Quantum bond vibrations in a C₂₀H₁₄ skeleton with two six-membered rings and two seven-membered rings

In a Su–Schrieffer–Heeger model without Coulomb terms, 20 π electrons in all, each of spin ½, move on 20 carbon atoms, bonded along 1–2–3–4–5–6–1, 3–11–12–13–14–15–10–11, 4–7–8–9–10, 8–20–19–18–17–16–9. The one-electron matrix h has −t on each of the 23 bonds, and each t is the coordinate of its own untruncated oscillator, with the potential (t − 1)²/κ and the quantum ω. In units of an unstrained bond's hopping, κ = 0.5 and ω = 0.2. Enclose the ground energy E, counted from the free oscillators' zero-point energy.

Bounds are rounded outwards (lower ones down, upper ones up), and both terms of a bond's energy are rounded so as to lower it. The tables' gaps come from the printed numbers.

At t = 1, det(x + h) = x²⁰ − 23x¹⁸ + 221x¹⁶ − 1161x¹⁴ − 4x¹³ + 3666x¹² + 48x¹¹ − 7203x¹⁰ − 226x⁹ + 8799x⁸ + 526x⁷ − 6449x⁶ − 636x⁵ + 2590x⁴ + 378x³ − 451x² − 86x + 9. The occupied Hückel levels are −2.486, −2.077, −1.974, −1.523, −1.399, −1.313, −1.129, −0.898, −0.780, −0.077, which before rounding give −27.310. A Lewis structure that doubles 1–6, 2–3, 4–5, 7–8, 9–16, 10–15, 11–12, 13–14, 17–18, 19–20, at t = 1.5, gives E ≤ −10·2.5 = −25.

At any geometry the electrons' energy is at least −tr|X|, with X = h − μ, and tr|X| ≤ tr(A + XA⁻¹X)/2 for every matrix A > 0. That is quadratic in the t's, so H lies above a set of softened harmonic oscillators. For μ = 0 and a diagonal A, each atom adds −A/2. A bond gains −ct², with c the mean of 1/A on its two atoms, and its ground energy is −c/(1 − κc) + (ω/2)(√(1 − κc) − 1).
A = 2, as in McClelland's bound, gives E ≥ −20·1 − 23(0.6667 + 0.0134) = −35.6423. Better, take A = 1.9 on the 14 atoms with two bonds and 2.3 on the six atoms with three bonds:
ten bonds of type 2–2: c = 10/19, 1 − κc = 14/19, energy −0.7143 − 0.0142
eight bonds of type 2–3: c = 210/437, 1 − κc = 332/437, energy −0.6326 − 0.0129
five bonds of type 3–3: c = 10/23, 1 − κc = 18/23, energy −0.5556 − 0.0116
So E ≥ −(14·1.9 + 6·2.3)/2 − 10·0.7285 − 8·0.6455 − 5·0.5672 = −35.485.

From above, relaxing the bonds to t = 1 + κp, with p the bond order, moves the levels to −3.17, −2.69, −2.59, −1.98, −1.84, −1.70, −1.46, −1.19, −1.05, −0.19, at an elastic cost of 4.223. From the unrounded levels, that determinant gives E ≤ −31.497, and mixing in states with one phonon and one electron–hole pair gives E ≤ −31.610 (50 ms). The unrounded levels' HOMO–LUMO gap goes from 0.416 to 0.719. The tables give upper minus lower bound relative to the upper bound's gain over Hückel, here 4.300. The choice A = |X|, with μ at the Fermi level, makes the inequality exact at one geometry. At the relaxed one its diagonal is 1.74, 1.73, 1.98, 2.04, 1.70, 1.77, 1.56, 2.00, 1.92, 2.00, 1.99, 1.73, 1.75, 1.76, 1.72, 1.64, 1.70, 1.66, 1.71, 1.63. The first two rows are worked above, and each later bound is a separate certificate with a full matrix A.
A | E ≥ | gap
a number | −35.6423 | 94%
by number of bonds | −35.485 | 90%
|X| with every t ≈ 1.30 | −32.310 | 16%
|X| at the relaxed geometry | −32.049 | 10%
optimized (40 ms) | −32.020 | 9.5%

At the relaxed geometry the comparison potential touches the true one and is convex, so for classical nuclei that geometry is the global minimum (to 10⁻⁶ in energy). The optimized A leaves frequencies of 0.62 to 0.88 times ω. Against the determinant it loses 0.523, 4.4% of that in the potential's minimum and 95.6% in zero-point energy, while the phonon admixture gains 0.113. Uncertified:
bonds | Hückel p | relaxed t | mean t in the lower bound
1–2, 12–13 | 0.66 | 1.33 | 1.33
1–6 | 0.65 | 1.32 | 1.31
2–3, 11–12 | 0.63 | 1.32 | 1.31
3–4 | 0.53 | 1.28 | 1.27
3–11 | 0.39 | 1.17 | 1.18
4–5 | 0.59 | 1.30 | 1.29
4–7 | 0.49 | 1.22 | 1.24
5–6 | 0.68 | 1.34 | 1.34
7–8 | 0.66 | 1.36 | 1.33
8–9 | 0.46 | 1.21 | 1.21
8–20 | 0.48 | 1.21 | 1.23
9–10 | 0.40 | 1.18 | 1.20
9–16 | 0.67 | 1.37 | 1.33
10–11 | 0.56 | 1.29 | 1.28
10–15 | 0.62 | 1.32 | 1.31
13–14 | 0.65 | 1.33 | 1.32
14–15 | 0.67 | 1.33 | 1.33
16–17 | 0.58 | 1.26 | 1.28
17–18 | 0.71 | 1.38 | 1.35
18–19 | 0.55 | 1.24 | 1.26
19–20 | 0.74 | 1.40 | 1.37

one change | range of relaxed t | E ≥, relaxed A | E ≥, optimized A | E ≤ | gap
ω = 0.03 | as above | −31.581 | −31.580 | −31.516 | 1.5%
ω = 0.3 | as above | −32.324 | −32.264 | −31.658 | 14%
ω = 0.5 | as above | −32.874 | −32.729 | −31.743 | 22%
ω = 1 | as above | −34.250 | −33.801 | −31.908 | 41%
κ = 0.1 | 1.04 to 1.08 | −28.274 | −28.271 | −28.171 | 12%
κ = 0.2 | 1.07 to 1.15 | −29.229 | −29.219 | −29.031 | 11%
κ = 0.3 | 1.11 to 1.23 | −30.176 | −30.159 | −29.891 | 10%
κ = 1.2 | 1.36 to 2.04 | −38.496 | −38.444 | −37.683 | 7.3%
κ = 1.5 | 1.43 to 2.34 | unstable | −41.187 | −40.321 | 6.7%